Two-electron density-matrix bounds for sextet MnNH, (11e, 9o)

The model geometry, chosen for the sextet, is Cs, with these bond lengths in Å: Mn–N 1.68; N–H 1.04. Angle: H–N–Mn 119°. H is the Coulomb Hamiltonian of 11 electrons in the 9 natural orbitals of a ⁶A′ CASSCF/def2-TZVP solution, with 11 inner orbitals (9 a′, 2 a″) kept full. This finite model is defined by its integrals in double precision, and its lower bounds say nothing about the continuum.

Orbitals (Cs labels; main atomic weights):
1 (a′): on N; N 2p 57%, N 2s 24%
2 (a″): N 2p
3 (a′): σ(Mn–N); N 2p 53%, Mn 3d 37%
4 (a″): Mn 3d
5 (a′): on Mn; Mn 3d 71%, Mn 4s 20%
6 (a′), 7 (a″): Mn 3d
8 (a′): on Mn; Mn 3d 52%, Mn 4s 45%
9 (a′): σ*(Mn–N); N 2p 45%, Mn 3d 37%

The determinant Φ with occupations |222111110⟩ and unpaired spins up lies at −1204.7048 hartree. E is H's lowest sextet eigenvalue, in millihartree (mEh) from there, and −E will be called the correlation energy. How closely does each positivity condition bound E, and what does it forbid?

Energy bounds are rounded outwards (lower ones down, upper ones up). The gaps and percentages that follow come from the printed numbers, and are rounded down where marked ≥.

⟨H⟩ is linear in the one- and two-electron density matrices (the moments), so its minimum under conditions that every state obeys is a lower bound, here certified in interval arithmetic. The minimizing moments are called the optimum. With annihilators a, occupations n = a†a and their total N, ⟨B†B⟩ ≥ 0 for any linear combination B of monomials aa (D), a†a† (Q) or a†a (G). For aaa (T1) or a†aa (T2), the three-electron terms cancel in ⟨B†B + BB†⟩ ≥ 0. T2′ is ⟨B†B + CC†⟩ ≥ 0, where C is of type a†aa and B adds single annihilators to it. The moments are averaged over the sextet (Ψ's below, too), and obey the sum rules ⟨S²⟩ = 35/4 and ⟨X(N − 11)⟩ = 0 for X = 1 or a†a. So the 11 electrons form 27/2 singlet and 83/2 triplet pairs, and the 7 holes 7/2 and 35/2. The 918 distinct moments fill blocks of these sizes.
operators | A′ | A″
D, Q, spin 0 | 27 | 18
D, Q, spin 1 | 18 | 18
G, spin 0 | 45 | 36
G, spin 1 | 45 | 36
T1, spin 1/2 | 124 | 116
T1, spin 3/2 | 38 | 46
T2, spin 1/2 | 378 | 351
T2, spin 3/2 | 162 | 162

H couples Φ by V = 74 mEh to a function with occupations |221111111⟩ that lies Δ = 116 above it, so those two alone reach about Δ/2 − √(V² + Δ²/4) = −36. Full CI (372 ⁶A′ functions) gives a state Ψ with the leading weights |222111110⟩ 0.740, |221111111⟩ 0.148, |220111112⟩ 0.082, |211211111⟩ 0.013, |210211112⟩ 0.0029, |220121111⟩ 0.0024 and occupations 1.996, 1.980, 1.657, 1.019, 1.006, 1.000, 1.000, 0.999, 0.344. Ψ proves E ≤ −117.864 and is numerically exact, so a lower bound's gap to that is its own slack. Among cheaper upper bounds, CISD (136 functions) gives −114.3 and CISDT (314 functions) gives −117.845, with excitations counted by orbital occupations.

In the ladder, Pauli caps each spin orbital at one electron. An eigenvalue is the least value of a condition's mean square over B with coefficients of norm 1, and the last column has those below −10⁻⁵ of the next two conditions, at each optimum.
conditions | E ≥ | gap | gap over −E | seconds | eigenvalues
D | −9531 | 9413.136 | 7986% | 0.3 | Q −4.5, G −19
D+Pauli | −8888 | 8770.136 | 7441% | 0.3 | Q −1.0, G −7.8
DQ | −1303 | 1185.136 | 1006% | 0.4 | G −2.2, T1 −0.50
DG | −172.3 | 54.436 | 46% | 0.4 | Q −0.19, T1 −0.11
DQG | −140.2 | 22.336 | 19% | 0.6 | T1 −0.060, T2 −0.080
DQG+T1 | −125.51 | 7.646 | 6.5% | 1.2 | T2 −0.020, T2′ −0.029
DQG+T2 | −121.82 | 3.956 | 3.4% | 12 | T1 −0.0042, T2′ −0.013
DQG+T1+T2 | −121.48 | 3.616 | 3.1% | 12 | T2′ −0.011
DQG+T1+T2′ | −119.344 | 1.480 | 1.3% | 13 | –

D alone lets orbital 6 [Mn 3d] hold 3.26 electrons, and Pauli closes 6.8% of the D gap.

The D+Pauli optimum violates Q, for example on orbital 1 [on N]. For B = a†₁↑a†₁↓, B†B = (1−n₁↑)(1−n₁↓) = 1 − n₁↑ − n₁↓ + n₁↑n₁↓ has the rounded mean 0.000 in Ψ, but −0.953 in that optimum. In all, Q closes 86% of the D+Pauli gap. Imposing this inequality alone gives E ≥ −8814, or 1.0% of the gain from Q.

The DQ optimum violates G, for example on orbitals 2 [N 2p] and 6 [Mn 3d]. For B = a†₂↑a₆↑, B†B = (1−n₂↑)n₆↑ = n₆↑ − n₂↑n₆↑ has the mean 0.003 in Ψ, but −0.500 in that optimum. In all, G closes 98% of the DQ gap. Imposing this inequality alone gains next to nothing. All of G on these 2 orbitals gains next to nothing.

The DG optimum violates Q, for example on orbital 2 [N 2p]. For B = a†₂↑a†₂↓, B†B = (1−n₂↑)(1−n₂↓) = 1 − n₂↑ − n₂↓ + n₂↑n₂↓ has the rounded mean 0.000 in Ψ, but −0.059 in that optimum. In all, Q closes 59% of the DG gap. Imposing this inequality alone gives E ≥ −170.5, or 5.6% of the gain from Q.

The DQG optimum violates T1, for example on orbitals 3 [σ(Mn–N)], 4 [Mn 3d] and 9 [σ*(Mn–N)]. Take B₁ = a₉↑a₄↑a₃↓ and B₂ = a₉↑a₄↓a₃↑ (braces are anticommutators).
rounded mean of | Ψ | DQG
{B₁†, B₁} = n₃↓n₄↑n₉↑ + (1−n₃↓)(1−n₄↑)(1−n₉↑) = 1 − n₃↓ − n₄↑ − n₉↑ + n₃↓n₄↑ + n₃↓n₉↑ + n₄↑n₉↑ | 0.038 | 0.014
{B₂†, B₂} = n₃↑n₄↓n₉↑ + (1−n₃↑)(1−n₄↓)(1−n₉↑) | 0.058 | 0.011
{B₁†, B₂} = [n₉↑ + (1−n₉↑)]a†₃↓a†₄↑a₄↓a₃↑ = a†₃↓a†₄↑a₄↓a₃↑ | −0.009 | 0.027
In the last column the cross term's size exceeds the Cauchy–Schwarz limit √(0.014×0.011) = 0.012. For B = B₁ − B₂, ⟨B†B + BB†⟩ = 0.014 + 0.011 − 2×0.027 = −0.029, against 0.114 in Ψ. In all, T1 closes 66% of the DQG gap. Imposing this 2×2 block alone gains next to nothing. All of T1 on these 3 orbitals gives E ≥ −139.6, or 4.1% of the gain from T1.

The DQG optimum violates T2, for example on orbitals 3 [σ(Mn–N)], 4 [Mn 3d] and 9 [σ*(Mn–N)]. Take B₁ = a†₄↓a₉↑a₃↓ and B₂ = a†₄↑a₉↑a₃↑.
rounded mean of | Ψ | DQG
{B₁†, B₁} = n₃↓(1−n₄↓)n₉↑ + (1−n₃↓)n₄↓(1−n₉↑) = n₄↓ − n₃↓n₄↓ + n₃↓n₉↑ − n₄↓n₉↑ | 0.038 | 0.010
{B₂†, B₂} = n₃↑(1−n₄↑)n₉↑ + (1−n₃↑)n₄↑(1−n₉↑) | 0.057 | 0.007
{B₁†, B₂} = −[n₉↑ + (1−n₉↑)]a†₃↓a†₄↑a₄↓a₃↑ = −a†₃↓a†₄↑a₄↓a₃↑ | 0.009 | −0.027
In the last column the cross term's size exceeds the Cauchy–Schwarz limit √(0.010×0.007) = 0.008. For B = B₁ + B₂, ⟨B†B + BB†⟩ = 0.010 + 0.007 − 2×0.027 = −0.037, against 0.113 in Ψ. In all, T2 closes 82% of the DQG gap. Imposing this 2×2 block alone gains next to nothing. All of T2 on these 3 orbitals gives E ≥ −139.3, or 4.9% of the gain from T2.

The DQG+T1 optimum violates T2, for example on orbitals 2 [N 2p] and 7 [Mn 3d]. For B = a†₂↓a₇↓a₇↑, {B†, B} = (1−n₂↓)n₇↑n₇↓ + n₂↓(1−n₇↑)(1−n₇↓) = n₂↓ − n₂↓n₇↑ − n₂↓n₇↓ + n₇↑n₇↓ has the mean 0.0001 in Ψ, but −0.0016 in that optimum. In all, T2 closes 53% of the DQG+T1 gap. Imposing this inequality alone gains next to nothing. All of T2 on these 2 orbitals gains next to nothing.

T2′ closes 59% of the DQG+T1+T2 gap. Its eigenvalue −0.011 at that optimum belongs to B = 0.77 a₃↑ − 0.27 n₃↓a₃↑ + 0.18 a₁↑ − 0.17 n₉↓a₃↑ − 0.16 n₉↑a₃↑ + …

The optima's moments, here and above, are uncertified. In this selection, n with no arrow counts both spins, and S is an orbital's spin.
rounded mean of | Ψ | DQG+T1+T2′ | DQG+T1 | DQG | DQ
n₁ | 1.996 | 1.995 | 1.990 | 1.991 | 1.392
n₂ | 1.980 | 1.967 | 1.896 | 1.900 | 1.133
n₃ | 1.657 | 1.663 | 1.714 | 1.716 | 1.166
n₄ | 1.019 | 1.017 | 0.992 | 1.000 | 1.387
n₅ | 1.006 | 1.007 | 1.004 | 1.009 | 1.409
n₆ | 1.000 | 1.001 | 1.007 | 1.004 | 1.021
n₇ | 1.000 | 1.001 | 1.007 | 1.000 | 1.027
n₈ | 0.999 | 1.005 | 1.006 | 1.031 | 1.505
n₉ | 0.344 | 0.344 | 0.385 | 0.348 | 0.961
a†₉↑a†₉↓a₃↓a₃↑ | −0.244 | −0.240 | −0.241 | −0.263 | −0.046
a†₉↑a†₉↓a₂↓a₂↑ | −0.011 | −0.015 | −0.017 | −0.029 | 0.000
a†₉↑a†₉↓a₁↓a₁↑ | −0.008 | −0.009 | −0.016 | −0.014 | 0.002
S₆·S₇ | 0.250 | 0.249 | 0.246 | 0.249 | 0.001
S₇·S₈ | 0.249 | 0.247 | 0.245 | 0.242 | 0.006

So −119.344 ≤ E ≤ −117.864. CISD provably holds at least 114.3/140.2 ≥ 81.5% of the correlation energy by DQG, and 114.3/119.344 ≥ 95.7% by DQG+T1+T2′.